Li₃He¹⁰⁺ as an irregular planar cluster: a lower bound from the local energy, built term by term

An electron moves around these fixed nuclei, with positions (x, y, z) in bohr:
  1: charge 2 at (0.07, −0.25, 0)
  2: charge 3 at (0.58, −0.03, 0)
  3: charge 3 at (−0.13, 0.24, 0)
  4: charge 3 at (−0.48, −0.13, 0)
E is the ground-state energy. In atomic units, without the constant repulsion between the nuclei, H = −∇²/2 + V, where V is the sum over the nuclei of −(charge)/(distance from the nucleus). Write Δ for ∇².
A variational calculation with many Gaussians gives E ≈ −19.29 (computed). The task is to prove a lower bound without a basis set.

Terms that are alike share a coefficient, and are written as sums:
  Σ is over all the nuclei
  Σ_A is over nucleus 1
  Σ_B is over nucleus 2
  Σ_C is over nucleus 3
  Σ_D is over nucleus 4
  Σ_K is over the pair (3, 4), 0.51 apart
  Σ_L is over the pair (1, 2), 0.56 apart
  Σ_M is over the pair (1, 3), 0.53 apart
  Σ_N is over the pair (1, 4), 0.56 apart
  Σ_O is over the pair (2, 3), 0.76 apart
  Σ_T is over the triple (1, 3, 4)
  Σ_U is over the triple (1, 2, 3)
Inside a sum, a, b and d are the electron's distances from the first, second and third nucleus. So |∇a| = 1 and Δa = 2/a, and c = ∇a·∇b is the cosine of the angle between the directions to the two nuclei. Also r² = x² + y² + z².

The local energy of φ = exp(−S) is
  W = Hφ/φ = V + ΔS/2 − |∇S|²/2.
For any state ψ, integration by parts gives ⟨ψ|H − W|ψ⟩ = ∫|∇ψ − ψ∇φ/φ|²/2 ≥ 0, so E ≥ inf W (Barta's inequality). Here S must be finite inside the region. It may have cusps, but no kink across a surface, which would add a delta function to W. W is concave in the coefficients of S, so optimizing them is a convex problem with one constraint for each configuration, and only a few constraints are active. Adding a multiple of f to S changes W at the rate Δf/2 − ∇S·∇f. It can raise the best bound by at most its coefficient times the sum of these rates, weighted by the active constraints' Lagrange multipliers. Limits are for ε → 0⁺. Where W diverges, the constraint is that its leading coefficient is not negative, and the rates are those of that coefficient. The rates use the printed coefficients. Multipliers and optimized values are only computed. The multipliers add up to 1, apart from those where W diverges, and negligible ones are left out. “Proved” means that W ≥ the bound was verified for all configurations by interval arithmetic on boxes, with 1/r as a coordinate far away, and with each pole bounded through its coefficient. Proved bounds are rounded down, and the gaps and their percentages come from the bounds and E as printed.

Start with S = α Σ_A(a) + β Σ_B(a) + γ Σ_C(a) + δ Σ_D(a), a product of orbitals on all the nuclei. W's poles at the nuclei must not be negative, so α ≥ 2, β ≥ 3, γ ≥ 3 and δ ≥ 3. But far away all the ∇a are parallel, so |∇S|² tends to at least 121, and the best bound is only −121/2. S needs each cusp only near its own nucleus.

Each new term comes from a scan of simple ones, with additive constants sized from the variational calculation. Every candidate in turn is added, with all the coefficients roughly optimized, and one is picked by how close its bound comes to the computed E, with a penalty for a long formula. The other candidates shown are sampled afterwards, favouring those that gain, but leaving out any that beat it or nearly tie. Pairs of the candidates shown are tried too, though some may be skipped. A pair is kept only if it looks clearly better than those tried that include the term picked and have no tiny coefficient. The search also tries dropping a term that it added earlier, or changing any additive constant in it. These tries are reported only when they are adopted.

Round 1. About 400 candidates are tried for a term ηf, including these:
  f = Σ_L(ln(0.3 + ab)), Δf = Σ_L(2a/(b(0.3 + ab)) + 2b/(a(0.3 + ab)) + 2c/(0.3 + ab) − a²/(0.3 + ab)² − b²/(0.3 + ab)² − 2abc/(0.3 + ab)²).
  f = ln(Σ(exp(−3a))), for which, with m for the sum, ∇m = Σ((−3 exp(−3a))∇a), Δm = Σ((9 − 6/a) exp(−3a)) and Δf = Δm/m − |∇m|²/m².
  f = Σ_K(ln(a + b)), Δf = Σ_K(2/(a(a + b)) + 2/(b(a + b)) − 2(1 + c)/(a + b)²).
  f = Σ_M(1/(a² + b²)), Δf = Σ_M(−12/(a² + b²)² + 8a²/(a² + b²)³ + 8b²/(a² + b²)³ + 16abc/(a² + b²)³).
  f = Σ_U(ln(a² + b² + d²)).
With all the coefficients optimized again:
  f | best η | bound
  Σ_L(ln(0.3 + ab)) | 1.8 | −40.2
  ln(Σ(exp(−3a))) | −1.2 | −20.1
  Σ_K(ln(a + b)) | 0.17 | −54.9
  Σ_M(1/(a² + b²)) | no gain (meaning under about 1% of what is left to gain)
  Σ_U(ln(a² + b² + d²)) | no gain
Keep ln(Σ(exp(−3a))), so that S = α Σ_A(a) + β Σ_B(a) + γ Σ_C(a) + δ Σ_D(a) + η ln(Σ(exp(−3a))).
With η = −1.18, δ = 0.77, γ = 0.77, β = 0.45 and α = −0.16, E ≥ −20.09 is proved, which leaves a gap of 0.80 to the computed E.
At the optimum, the active constraints are:
  (1) (−0.04, 0.11, 0.18), 0.24 from nucleus 3: multiplier 0.55
  (2) (−0.53, −0.31, 0), 0.19 from nucleus 4: multiplier 0.35
  (3) (−0.07, 0.36, 0), 0.13 from nucleus 3: multiplier 0.09
  (4) (0.69, −0.08, 0), 0.12 from nucleus 2: multiplier 0.01

Round 2. About 340 candidates are tried for a term ζf, including these:
  f = x²y²/(0.3 + r²)², Δf = 2x²/(0.3 + r²)² + 2y²/(0.3 + r²)² − 44x²y²/(0.3 + r²)³ + 24r²x²y²/(0.3 + r²)⁴.
  f = ln(Σ_A(exp(−3a)) + Σ_B(exp(−3a)) + 10 Σ_C(exp(−3a)) + Σ_D(exp(−3a))).
  f = ln(Σ_A(exp(−3a)) + 5 Σ_B(exp(−3a)) + Σ_C(exp(−3a)) + Σ_D(exp(−3a))).
  f = ln(Σ(1/(1 + a)²)), for which, with m for the sum, ∇m = Σ((−2/(1 + a)³)∇a), Δm = Σ(6/(1 + a)⁴ − 4/(a(1 + a)³)) and Δf = Δm/m − |∇m|²/m².
  f = Σ_O((a − b)⁴), Δf = Σ_O(8(a − b)³/a − 8(a − b)³/b + 24(1 − c)(a − b)²).
  f = xy/(0.3 + r²)², Δf = 24r²xy/(0.3 + r²)⁴ − 28xy/(0.3 + r²)³.
With all the coefficients optimized again:
  f | rates at (1), (2), (3), (4) | weighted sum | best ζ | bound
  x²y²/(0.3 + r²)² | 0.11, −1.7, 0.67, 0.53 | −0.47 | −0.21 | −20.03
  ln(Σ_A(exp(−3a)) + Σ_B(exp(−3a)) + 10 Σ_C(exp(−3a)) + Σ_D(exp(−3a))) | −4.2, 6.7, −7.8, 2.6 | −0.64 | −0.49 | −19.93
  ln(Σ_A(exp(−3a)) + 5 Σ_B(exp(−3a)) + Σ_C(exp(−3a)) + Σ_D(exp(−3a))) | −1.0, 3.1, −0.80, −7.9 | 0.38 | 0.39 | −20.00
  ln(Σ(1/(1 + a)²)) | −0.59, 1.9, −0.12, 0.036 | 0.33 | 0.65 | −19.89
  Σ_O((a − b)⁴) | 2.6, 0.90, 1.7, −13 | 1.8 | 0.043 | −20.04
  xy/(0.3 + r²)² | 0.26, −4.8, 0.33, 1.5 | −1.5 | −0.013 | −20.07
Keep ln(Σ(1/(1 + a)²)), so that S = α Σ_A(a) + β Σ_B(a) + γ Σ_C(a) + δ Σ_D(a) + η ln(Σ(exp(−3a))) + ζ ln(Σ(1/(1 + a)²)).
With ζ = 0.65, η = −1.4, δ = 0.8, γ = 0.84, β = 0.51 and α = −0.04, E ≥ −19.91 is proved, which leaves a gap of 0.62.

Round 3. About 340 candidates are tried for a term κf, including these:
  f = ln(Σ_A(exp(−3a)) + Σ_B(exp(−3a)) + Σ_C(exp(−3a)) + 5 Σ_D(exp(−3a))).
  f = Σ_O((a − b)⁴).
  f = y/(0.3 + r²)², Δf = 24r²y/(0.3 + r²)⁴ − 20y/(0.3 + r²)³.
  f = Σ_N(1/(a + b)), Δf = Σ_N(−2/(a(a + b)²) − 2/(b(a + b)²) + 4(1 + c)/(a + b)³).
  f = x²y²/(0.3 + r²)².
  f = ln(Σ_A(exp(−3a)) + Σ_B(exp(−3a)) + 10 Σ_C(exp(−3a)) + Σ_D(exp(−3a))).
With all the coefficients optimized again:
  f | best κ | bound
  ln(Σ_A(exp(−3a)) + Σ_B(exp(−3a)) + Σ_C(exp(−3a)) + 5 Σ_D(exp(−3a))) | −0.21 | −19.88
  Σ_O((a − b)⁴) | no gain
  y/(0.3 + r²)² | −0.0067 | −19.87
  Σ_N(1/(a + b)) | 0.021 | −19.83
  x²y²/(0.3 + r²)² | −0.18 | −19.85
  ln(Σ_A(exp(−3a)) + Σ_B(exp(−3a)) + 10 Σ_C(exp(−3a)) + Σ_D(exp(−3a))) | −0.45 | −19.75
Keep ln(Σ_A(exp(−3a)) + Σ_B(exp(−3a)) + 10 Σ_C(exp(−3a)) + Σ_D(exp(−3a))), so that S = α Σ_A(a) + β Σ_B(a) + γ Σ_C(a) + δ Σ_D(a) + η ln(Σ(exp(−3a))) + ζ ln(Σ(1/(1 + a)²)) + κ ln(Σ_A(exp(−3a)) + Σ_B(exp(−3a)) + 10 Σ_C(exp(−3a)) + Σ_D(exp(−3a))).
With κ = −0.5, ζ = 0.65, η = −1.15, δ = 0.85, γ = −0.09, β = 0.5 and α = 0.07, E ≥ −19.78 is proved, which leaves a gap of 0.49.

Round 4. About 330 candidates are tried for a term νf, including these:
  f = Σ_K(ln(0.3 + ab)), Δf = Σ_K(2a/(b(0.3 + ab)) + 2b/(a(0.3 + ab)) + 2c/(0.3 + ab) − a²/(0.3 + ab)² − b²/(0.3 + ab)² − 2abc/(0.3 + ab)²).
  f = Σ_K(ln(0.03 + ab)), Δf = Σ_K(2a/(b(0.03 + ab)) + 2b/(a(0.03 + ab)) + 2c/(0.03 + ab) − a²/(0.03 + ab)² − b²/(0.03 + ab)² − 2abc/(0.03 + ab)²).
  f = y/√(0.3 + r²), Δf = 3r²y/((0.3 + r²)²√(0.3 + r²)) − 5y/((0.3 + r²)√(0.3 + r²)).
  f = Σ_K(b/(1 + a)), Δf = Σ_K(2/(b(1 + a)) − 2b/(a(1 + a)²) − 2c/(1 + a)² + 2b/(1 + a)³).
  f = Σ_M(1/(a² + b²)).
  f = Σ_T(1/(a + b + d)).
With all the coefficients optimized again:
  f | best ν | bound
  Σ_K(ln(0.3 + ab)) | 0.17 | −19.64
  Σ_K(ln(0.03 + ab)) | no gain
  y/√(0.3 + r²) | no gain
  Σ_K(b/(1 + a)) | −0.31 | −19.67
  Σ_M(1/(a² + b²)) | no gain
  Σ_T(1/(a + b + d)) | 0.050 | −19.68
Keep Σ_K(ln(0.3 + ab)), so that S = α Σ_A(a) + β Σ_B(a) + γ Σ_C(a) + δ Σ_D(a) + η ln(Σ(exp(−3a))) + ζ ln(Σ(1/(1 + a)²)) + κ ln(Σ_A(exp(−3a)) + Σ_B(exp(−3a)) + 10 Σ_C(exp(−3a)) + Σ_D(exp(−3a))) + ν Σ_K(ln(0.3 + ab)).
With ν = 0.16, κ = −0.6, ζ = 0.87, η = −1.14, δ = 0.74, γ = −0.43, β = 0.52 and α = 0.216, E ≥ −19.65 is proved, which leaves a gap of 0.36.
At the optimum, the active constraints are:
  (1) (−0.062, −0.031, 0.259), 0.36 from nucleus 1: multiplier 0.6
  (2) (−0.74, −0.05, 0), 0.27 from nucleus 4: multiplier 0.27
  (3) (−0.14, −0.04, 0), 0.28 from nucleus 3: multiplier 0.08
  (4) (0.17, −0.07, 0), 0.21 from nucleus 1: multiplier 0.05
  (5) (0.58 + ε, −0.03, 0), on nucleus 2: εW → β − 2.25η − 1.01ζ − 1.33κ − 3 (to three digits), multiplier 0.51
  (6) (ε − 0.13, 0.24, 0), on nucleus 3: εW → γ − 1.97η − 0.913ζ − 2.85κ + 1.7ν − 3 (to three digits), multiplier 0.43

Round 5. About 330 candidates are tried for a term τf, including these:
  f = Σ_O(ln(0.1 + (a − b)²)), Δf = Σ_O(4(a − b)/(a(0.1 + (a − b)²)) − 4(a − b)/(b(0.1 + (a − b)²)) + 4(1 − c)/(0.1 + (a − b)²) + 8(a − b)²(c − 1)/(0.1 + (a − b)²)²).
  f = Σ_U(abd/(a + b + d)²).
  f = ln(Σ_A(exp(−6a)) + 2 Σ_B(exp(−6a)) + Σ_C(exp(−6a)) + Σ_D(exp(−6a))).
  f = Σ_K(ab/(a + b)), Δf = Σ_K(2a/(b(a + b)) + 2b/(a(a + b)) + 2c/(a + b) − 2a(2 + c)/(a + b)² − 2b(2 + c)/(a + b)² + 4ab(1 + c)/(a + b)³).
  f = ln(Σ_A(exp(−4a)) + Σ_B(exp(−4a)) + Σ_C(exp(−4a)) + 0.03 Σ_D(exp(−4a))).
One more from the sample is left out, because its weighted sum of rates is unreliable.
With all the coefficients optimized again:
  f | rates at (1), (2), (3), (4), (5), (6) | weighted sum | best τ | bound
  Σ_O(ln(0.1 + (a − b)²)) | 1.8, −3.7, −6.2, 31, −2.2, −2.2 | −0.93 | no gain
  Σ_U(abd/(a + b + d)²) | −0.14, −0.44, 0.086, −0.0041, 0.24, 0.24 | 0.029 | 0.19 | −19.63
  ln(Σ_A(exp(−6a)) + 2 Σ_B(exp(−6a)) + Σ_C(exp(−6a)) + Σ_D(exp(−6a))) | 8.1, 10, −1.1, −4.9, −5.9, −5.4 | 1.9 | 0.074 | −19.55
  Σ_K(ab/(a + b)) | −0.328, −1.26, 0.429, 0.201, 0, 1.00 | −0.063 | no gain
  ln(Σ_A(exp(−4a)) + Σ_B(exp(−4a)) + Σ_C(exp(−4a)) + 0.03 Σ_D(exp(−4a))) | 2.2, 14, −6.1, −6.3, −3.5, −3.4 | 1.1 | 0.033 | −19.62
Keep ln(Σ_A(exp(−6a)) + 2 Σ_B(exp(−6a)) + Σ_C(exp(−6a)) + Σ_D(exp(−6a))), so that S = α Σ_A(a) + β Σ_B(a) + γ Σ_C(a) + δ Σ_D(a) + η ln(Σ(exp(−3a))) + ζ ln(Σ(1/(1 + a)²)) + κ ln(Σ_A(exp(−3a)) + Σ_B(exp(−3a)) + 10 Σ_C(exp(−3a)) + Σ_D(exp(−3a))) + ν Σ_K(ln(0.3 + ab)) + τ ln(Σ_A(exp(−6a)) + 2 Σ_B(exp(−6a)) + Σ_C(exp(−6a)) + Σ_D(exp(−6a))).
With τ = 0.07, ν = 0.16, κ = −0.46, ζ = 0.89, η = −1.44, δ = 0.624, γ = −0.216, β = 0.46 and α = 0.106, E ≥ −19.56 is proved, which leaves a gap of 0.27.
At the optimum, the active constraints with the largest multipliers, apart from those where W diverges, are:
  (1) (−0.01, −0.08, 0.25), 0.31 from nucleus 1: multiplier 0.547
  (2) (−0.46, −0.18, 0.3), 0.30 from nucleus 4: multiplier 0.36
  (3) (−0.18, 0.23, 0), 0.051 from nucleus 3: multiplier 0.05
  (4) (−0.1, 0.15, 0.31), 0.32 from nucleus 3: multiplier 0.03

Round 6. About 320 candidates are tried for a term ξf, including these:
  f = Σ_B(ln(0.1 + a)), Δf = Σ_B(2/(a(0.1 + a)) − 1/(0.1 + a)²).
  f = y/(0.3 + r²)².
  f = Σ_B(ln(0.3 + a²)), Δf = Σ_B(6/(0.3 + a²) − 4a²/(0.3 + a²)²).
  f = x/√(0.3 + r²), Δf = 3r²x/((0.3 + r²)²√(0.3 + r²)) − 5x/((0.3 + r²)√(0.3 + r²)).
  f = xy/√(0.3 + r²), Δf = 3r²xy/((0.3 + r²)²√(0.3 + r²)) − 7xy/((0.3 + r²)√(0.3 + r²)).
  f = Σ_O(b/(0.3 + a)), Δf = Σ_O(2/(b(0.3 + a)) − 2b/(a(0.3 + a)²) − 2c/(0.3 + a)² + 2b/(0.3 + a)³).
  f = Σ_L(ab/(a + b)), Δf = Σ_L(2a/(b(a + b)) + 2b/(a(a + b)) + 2c/(a + b) − 2a(2 + c)/(a + b)² − 2b(2 + c)/(a + b)² + 4ab(1 + c)/(a + b)³).
With all the coefficients optimized again:
  f | best ξ | bound
  Σ_B(ln(0.1 + a)) | 0.025 | −19.515
  y/(0.3 + r²)² | 0.0027 | −19.540
  Σ_B(ln(0.3 + a²)) | −0.059 | −19.519
  x/√(0.3 + r²) | 0.054 | −19.533
  xy/√(0.3 + r²) | −0.029 | −19.543
  Σ_O(b/(0.3 + a)) | −0.023 | −19.505
  Σ_L(ab/(a + b)) | 0.10 | −19.538
Keep Σ_O(b/(0.3 + a)), so that S = α Σ_A(a) + β Σ_B(a) + γ Σ_C(a) + δ Σ_D(a) + η ln(Σ(exp(−3a))) + ζ ln(Σ(1/(1 + a)²)) + κ ln(Σ_A(exp(−3a)) + Σ_B(exp(−3a)) + 10 Σ_C(exp(−3a)) + Σ_D(exp(−3a))) + ν Σ_K(ln(0.3 + ab)) + τ ln(Σ_A(exp(−6a)) + 2 Σ_B(exp(−6a)) + Σ_C(exp(−6a)) + Σ_D(exp(−6a))) + ξ Σ_O(b/(0.3 + a)).
With ξ = −0.02, τ = 0.06, ν = 0.18, κ = −0.35, ζ = 0.9, η = −1.424, δ = 0.64, γ = 0.07, β = 0.443 and α = 0.12, E ≥ −19.52 is proved, which leaves a gap of 0.23.

In all, S = 0.12 Σ_A(a) + 0.443 Σ_B(a) + 0.07 Σ_C(a) + 0.64 Σ_D(a) − 1.424 ln(Σ(exp(−3a))) + 0.9 ln(Σ(1/(1 + a)²)) − 0.35 ln(Σ_A(exp(−3a)) + Σ_B(exp(−3a)) + 10 Σ_C(exp(−3a)) + Σ_D(exp(−3a))) + 0.18 Σ_K(ln(0.3 + ab)) + 0.06 ln(Σ_A(exp(−6a)) + 2 Σ_B(exp(−6a)) + Σ_C(exp(−6a)) + Σ_D(exp(−6a))) − 0.02 Σ_O(b/(0.3 + a))
gives E ≥ −19.52. The gap is 1.2% of the binding energy, −E.